Heat-bath dynamics of the 4-state Potts chain

Each site of an infinite chain has one of the colours a, b, c, d. A configuration's weight has a factor 6 for each pair of equal neighbours. At rate 1 each site is redrawn given all the others. Bound the generator's gap Δ in equilibrium.

All bounds are rounded outwards (lower ones down, upper ones up). The percentage width comes from the printed bounds, as does the percentage after “at least”, which is rounded down.

Minus the generator is H = Σhᵢ, with projectors hᵢ = 1 − (conditional average over site i). In each context, with a dot for that site, the odds of a:b:c:d are
36:1:1:1 in a·a
6:6:1:1 in a·b b·a
6:1:6:1 in a·c c·a
6:1:1:6 in a·d d·a
1:36:1:1 in b·b
1:6:6:1 in b·c c·b
1:6:1:6 in b·d d·b
1:1:36:1 in c·c
1:1:6:6 in c·d d·c
1:1:1:36 in d·d

Path coupling gives Δ ≥ κ if a one-site difference between two copies always heals faster, by κ, than it spreads. The difference heals at rate 1, and spreads at the total variation by which it shifts a neighbour's law. When the site beyond is a, b, c, d, that is:
difference | either side | worst total
a/b | 45/91, 45/91, 5/14, 5/14 | 90/91
a/c | 45/91, 5/14, 45/91, 5/14 | 90/91
a/d | 45/91, 5/14, 5/14, 45/91 | 90/91
b/c | 5/14, 45/91, 45/91, 5/14 | 90/91
b/d | 5/14, 45/91, 5/14, 45/91 | 90/91
c/d | 5/14, 5/14, 45/91, 45/91 | 90/91
So κ = 1 − 90/91 = 1/91.

On 2 free sites (in parentheses) between fixed ones, the nonzero blocks of H are
a(16 fillings, from aa)a (and 3 more with this spectrum): eigenvalues 0, 46/91, 9/14 (×2), 19/14 (×2), 136/91, …
a(16 fillings, from aa)b (and 11 more with this spectrum): eigenvalues 0, 0.556, 0.602, 9/14, 19/14, …

A short certificate, checked exactly, is M = 0.5{h₁,h₂} + 0.5{h₂,h₃} + {h₁,h₃} + ΣᵢΣ_P aᵢ(P) Pᵢ ≥ 0, where h = ΣP, with one projector P for each context:
context | a₁, a₂, a₃ | 1 − Σa
a·a, b·b, c·c, d·d | 0.2, 0.5, 0.26 | 0.04
a·b, a·c, a·d, b·a, b·c, b·d, c·a, c·b, c·d, d·a, d·b, d·c | 0.25, 0.5, 0.21 | 0.04
The anticommutators have total weight 1 at each distance up to 2, as in H², and farther terms commute and have products ≥ 0. So the translates of M add up to at most H² − 0.04H, and Δ ≥ 0.04.

The transfer matrix on a, b, c, d is [[6,1,1,1], [1,6,1,1], [1,1,6,1], [1,1,1,6]]. From (x − 5)³(x − 9) = 0 its top eigenvalue is 9, with eigenvector (1, 1, 1, 1). So P(aa) = 1/6, P(ab) = 1/36, P(ac) = 1/36, P(ad) = 1/36, P(ba) = 1/36, P(bb) = 1/6, P(bc) = 1/36, P(bd) = 1/36, P(ca) = 1/36, P(cb) = 1/36, P(cc) = 1/6, P(cd) = 1/36, P(da) = 1/36, P(db) = 1/36, P(dc) = 1/36, P(dd) = 1/6.

Upper bounds. A test function Σₓe^(ikx)uₓ gives Δ ≤ f/S, its Dirichlet form over its variance, per site. Below, [w] is 1 where the string w occurs and 0 elsewhere. For u = [aa] at k = 0, f sums probability × rate × |change|² over one direction of each move that contributes: a(b→a)a 1/324 × 12/13 × 4; a(b→a)b 1/54 × 3/7 × 1; a(b→a)c 1/324 × 3/7 × 1; a(b→a)d 1/324 × 3/7 × 1; a(c→a)a 1/324 × 12/13 × 4; a(c→a)b 1/324 × 3/7 × 1; a(c→a)c 1/54 × 3/7 × 1; a(c→a)d 1/324 × 3/7 × 1; a(d→a)a 1/324 × 12/13 × 4; a(d→a)b 1/324 × 3/7 × 1; a(d→a)c 1/324 × 3/7 × 1; a(d→a)d 1/54 × 3/7 × 1; b(b→a)a 1/54 × 3/7 × 1; b(c→a)a 1/324 × 3/7 × 1; b(d→a)a 1/324 × 3/7 × 1; c(b→a)a 1/324 × 3/7 × 1; c(c→a)a 1/54 × 3/7 × 1; c(d→a)a 1/324 × 3/7 × 1; d(b→a)a 1/324 × 3/7 × 1; d(c→a)a 1/324 × 3/7 × 1; d(d→a)a 1/54 × 3/7 × 1. S is the Fourier sum of the covariances at all distances. The best few distinct bounds from each length of string, with k the best multiple of π/2 or π/3 for each u:
u | mean | covariance at distance 0, 1, … | k | S | f | Δ ≤
[a] | 1/4 | 3/16, 5/48, 25/432 | 0 | 21/32 | 0.0983 | 0.150
[aa] | 1/6 | 5/36, 1/12, 5/108 | 0 | 37/72 | 80/819 | 0.191
[ab] | 1/36 | 35/1296, −1/1296, −5/11664 | 0 | 61/2592 | 0.02277 | 0.968
Optimizing u on 2, 3, 4 sites (12, 48, 192 parameters, 0.3 s) gives Δ ≤ 0.149, 0.147, 0.146 at k = 0.

Lower bounds. Let εₘ be the least nonzero level of m consecutive terms with the worst fixed boundary. Terms more than 1 apart commute, so their products are ≥ 0, and ‖h‖ ≤ 1. Squaring the block and adding its translates, as Knabe did, then gives Δ ≥ (mεₘ − 1)/(m − 1). Gosset and Mozgunov's weights j(m + 1 − j) on the terms give (25/21)(ε₄ − 1/5) at m = 4. More flexibly, a semidefinite program makes Σᵢⱼhᵢhⱼ/(m − |i − j|) − γΣhᵢ/m + Y⊗1 − 1⊗Y ≥ 0 on the block, where Y acts on the excited states of m − 1 terms, within each class of strings that they connect. Over all translates Y cancels and only distant products are missing, so H² ≥ γH and Δ ≥ γ.
m | largest matrix | εₘ ≥ | that boundary | Knabe | Gosset–Mozgunov | unknowns in Y | γ | seconds
2 | 16 | 46/91 | a…a | 1/91 | 1/91 | 96 | 0.0795 | 0.1
3 | 64 | 0.3267 | a…a | none | 0.0370 | 1920 | 0.108 | 3
4 | 256 | 0.2478 | a…a | none | 0.0569 | – | not run | 0.6

What mattered at m = 3. Each version of that inequality is limited by a worst block state (uncertified), whose products at distance 0, 1, … add up to about the best γ, in units of its energy. With Y = 0 it has 25, 50, 25% of its energy on successive terms (averaged over degenerate states), whereas Y forces equal shares.
version | % of its energy in the leading contexts | products by distance | γ
Y = 0 | a·a: 11, b·b: 11, c·c: 11, d·d: 11, the rest: 54 (100% in all before rounding) | 1.000, −1.010, 0.002 | none
no products beyond distance 1 | a·a: 9, b·b: 9, c·c: 9, d·d: 9, the rest: 64 | 1.0000, −0.9138 | 0.0861
full | a·a: 7, b·b: 7, c·c: 7, d·d: 7, the rest: 72 | 1.000, −0.900, 0.008 | 0.108

So 0.108 ≤ Δ ≤ 0.146, a width of 26% of the upper bound. The level ε₄ exceeds Δ by at least 69%.